A lower bound worked in full for FAlN with N–Al–F at 105°, (3e, 3o)

The model geometry is linear, with these bond lengths in Å: Al–N 1.74; Al–F 1.65. From there the angle N–Al–F is set to 105°. H is the Coulomb Hamiltonian of 3 electrons in the 3 natural orbitals of a ²A′ CASSCF/cc-pVDZ solution, with 13 inner orbitals (11 a′, 2 a″) kept full.

Orbitals (Cs labels; main atomic weights):
1 (a″): π(Al–N); N 2p 81%, Al 3p 16%
2 (a′): N 2p
3 (a″): π*(Al–N); Al 3p 56%, N 2p 17%, non-valence 25%

With E_pq = Σ_σ a†_pσ a_qσ, and leaving out the constant energy of the nuclei and inner orbitals, H = Σ h_pq E_pq + ½ Σ (pq|rs)(E_pq E_rs − δ_qr E_ps). The integrals below, rounded to whole millihartrees (mEh), define this finite model, whose lower bounds say nothing about the continuum. Those not related to them by permutation symmetry are zero.
h₁₁ = −1439, h₂₂ = −1521, h₃₃ = −824, h₁₃ = −332
(11|11) = 544, (22|22) = 644, (33|33) = 428, (11|22) = 532, (11|33) = 459, (22|33) = 452
(12|12) = 28, (13|13) = 134, (23|23) = 14
(11|13) = 159, (12|23) = 14, (13|22) = 172, (13|33) = 115

Enclose its lowest doublet energy E by a trial state and a certificate short enough to check.

Energy bounds are rounded outwards (lower ones down, upper ones up), and floors on eigenvalues and the certificate's constant are rounded down. Gaps come from the printed energies.

The determinant Φ with occupations |210⟩ has E₀ = 2h₁₁ + h₂₂ + (11|11) + 2(11|22) − (12|12) = −2819. These orthogonal functions have its spin:
E₃₁²Φ/2, with coupling to Φ (13|13) = 134, lies −2h₁₁ + 2h₃₃ − (11|11) + (33|33) − 2(11|22) + 2(22|33) + (12|12) − (23|23) = 968 above it
E₂₁E₃₂Φ, with squared norm 2 and coupling to Φ −h₁₃ − (11|13) + 2(12|23) − (13|22) = 29
On Φ and these, H − E₀ has the lower triangle [0; 134, 968; 29, 31, 864]. The coefficients 1, −0.13, −0.03 give E ≤ −2819 − 19.2014/1.0187 ≤ −2837.84. Full CI, which is numerically exact, gives E ≤ −2838.177, so the correlation energy E₀ − E is 19.177 mEh.

On 3 electrons, H is a sum over pairs of K = (h + h′)/2 + v, where h and h′ act on the pair's two electrons and v is their repulsion. A doublet has on average 1.5 singlet and 1.5 triplet pairs. Each costs at least K's lowest eigenvalue for its spin (the D condition). The normalized pair 11 has 2×(−1439)/2 + 544 = −895.0, and 12 has (−1439 − 1521)/2 + 532 ± 28. Here are K's blocks, as rounded lower triangles, each with a floor on its eigenvalues that was proved by exact elimination.
Singlet 11, 13, 22, 33: [−895.0; −9.9, −538.5; 28.0, 19.8, −877.0; 134.0, −72.1, 14.0, −396.0] ≥ −938.1
Singlet 12, 23: [−920.0; 20.0, −706.5] ≥ −921.9
Triplet 12, 23: [−976.0; 8.0, −734.5] ≥ −976.3
Triplet 13: −806.5
So E ≥ −1.5×938.1 − 1.5×976.3 = −2871.6, a gap of 174% of the correlation energy.

Holes give the Q condition. The full shell has the Fock elements F₁₁ = −1439 + 544 + 2×532 − 28 + 2×459 − 134 = 925, F₂₂ = −1521 + 644 + 2×532 − 28 + 2×452 − 14 = 1049, F₃₃ = −824 + 428 + 2×459 − 134 + 2×452 − 14 = 1278 and F₁₃ = 272, and the energy tr(h + F) = −532. Its 3 holes have −F for h and the same repulsion, and form 1.5 singlet and 1.5 triplet pairs.
Singlet 11, 13, 22, 33: [−381.0; 32.5, −508.5; 28.0, 19.8, −405.0; 134.0, −29.7, 14.0, −850.0] ≥ −889.4
Singlet 12, 23: [−427.0; 50.0, −697.5] ≥ −706.5
Triplet 12, 23: [−483.0; −22.0, −725.5] ≥ −727.5
Triplet 13: −776.5
So E ≥ −532 − 1.5×889.4 − 1.5×776.5 ≥ −3030.9, a gap of 1005%.

Subtracting squares first does better. Let γ_pq = ⟨E_pq⟩ and Γ_pq,rs = Σ_στ ⟨a†_pσ a†_qτ a_sτ a_rσ⟩ = Γ_qp,sr = Γ_rs,pq in a real state, so that ⟨H⟩ = Σ h_pq γ_pq + ½ Σ (pr|qs) Γ_pq,rs. ‖B‖² is ⟨B†B⟩ summed over any spin components, P†_pq = a†_p↑a†_q↓ + a†_q↑a†_p↓ (one term if p = q), and σ_pq = a†_p σ a_q with Pauli's matrices.
s₁ = ‖σ₁₃ − 0.14σ₃₁ − 0.05σ₂₂‖² = 0.0588γ₁₁ + 0.0075γ₂₂ + 3γ₃₃ − 2.0392Γ₁₃,₁₃ − 1.0196Γ₁₃,₃₁ − 0.0075Γ₂₂,₂₂ + 0.84Γ₁₁,₃₃ + 0.172Γ₁₂,₂₃ + 0.086Γ₁₂,₃₂
s₂ = ‖P†₂₂ + 0.26P†₁₁ + 0.04P†₃₃‖² = 1.0692 − 0.0676γ₁₁ − γ₂₂ − 0.0016γ₃₃ + 0.0338Γ₁₁,₁₁ + 0.5Γ₂₂,₂₂ + 0.0008Γ₃₃,₃₃ + 0.26Γ₁₁,₂₂ + 0.0104Γ₁₁,₃₃ + 0.04Γ₂₂,₃₃
s₃ = ‖P†₁₂ + 0.08P†₂₃‖² = 2.0128 − γ₁₁ − 1.0064γ₂₂ − 0.0064γ₃₃ − 0.16γ₁₃ + Γ₁₂,₁₂ + Γ₁₂,₂₁ + 0.0064Γ₂₃,₂₃ + 0.0064Γ₂₃,₃₂ + 0.16Γ₁₂,₂₃ + 0.16Γ₁₂,₃₂
s₄ = ‖σ₁₁ − 0.01σ₂₂‖² = 3γ₁₁ + 0.0003γ₂₂ − 3Γ₁₁,₁₁ + 0.02Γ₁₂,₁₂ + 0.04Γ₁₂,₂₁ − 0.0003Γ₂₂,₂₂

In ⟨H⟩ − 152.3s₁ − 100.6s₂ − 3s₃ − 6s₄, these coefficients change:
constant: −1.0692×100.6 − 2.0128×3 ≥ −113.6
γ₁₁: −1439 − 0.0588×152.3 + 0.0676×100.6 + 3 − 3×6 ≈ −1456.15
γ₂₂: −1521 − 0.0075×152.3 + 100.6 + 1.0064×3 − 0.0003×6 ≈ −1418.52
γ₃₃: −824 − 3×152.3 + 0.0016×100.6 + 0.0064×3 ≈ −1280.72
γ₁₃: −664 + 0.16×3 = −663.52
Γ₁₁,₁₁: 272 − 0.0338×100.6 + 3×6 ≈ 286.6
Γ₁₂,₁₂: 532 − 3 − 0.02×6 = 528.88
Γ₁₂,₂₁: 28 − 3 − 0.04×6 = 24.76
Γ₁₃,₁₃: 459 + 2.0392×152.3 ≈ 769.57
Γ₁₃,₃₁: 134 + 1.0196×152.3 ≈ 289.29
Γ₂₂,₂₂: 322 + 0.0075×152.3 − 0.5×100.6 + 0.0003×6 ≈ 272.84
Γ₂₃,₂₃: 452 − 0.0064×3 ≈ 451.98
Γ₂₃,₃₂: 14 − 0.0064×3 ≈ 13.98
Γ₃₃,₃₃: 214 − 0.0008×100.6 ≈ 213.92
Γ₁₁,₂₂: 28 − 0.26×100.6 ≈ 1.84
Γ₁₁,₃₃: 134 − 0.84×152.3 − 0.0104×100.6 ≈ 5.02
Γ₁₂,₂₃: 28 − 0.172×152.3 − 0.16×3 ≈ 1.32
Γ₁₂,₃₂: 344 − 0.086×152.3 − 0.16×3 ≈ 330.42
Γ₂₂,₃₃: 14 − 0.04×100.6 ≈ 9.98
Sharing each, unrounded, among its equal moments gives new integrals, and a new K.
Singlet 11, 13, 22, 33: [−882.96; −9.73, −309.58; 1.84, 19.80, −872.84; 5.02, −71.96, 9.98, −852.88] ≥ −883.79
Singlet 12, 23: [−883.70; −0.01, −883.66] ≥ −883.71
Triplet 12, 23: [−933.22; 1.33, −911.62] ≥ −933.31
Triplet 13: at least −888.16
So E ≥ −113.6 − 1.5×883.79 − 1.5×933.31 = −2839.25, a gap of 5.6%, and with the short trial state −2839.25 ≤ E ≤ −2837.84.

What each square buys, with the weights optimized afresh each time:
square | E ≥ with those up to it | E ≥ with all but it
s₁ | −2855.9 | −2855.6
s₂ | −2851.1 | −2855.9
s₃ | −2839.4 | −2839.6
s₄ | −2839.2 | −2839.4

A semidefinite program over all squares of aa, a†a† and a†a (DQG) certifies −2838.583 (a gap of 2.1%, in 0.02 s). Adding T1 and T2′, the sums of two squares of cubic operators whose three-electron terms cancel, gives −2838.178 (exact but for rounding).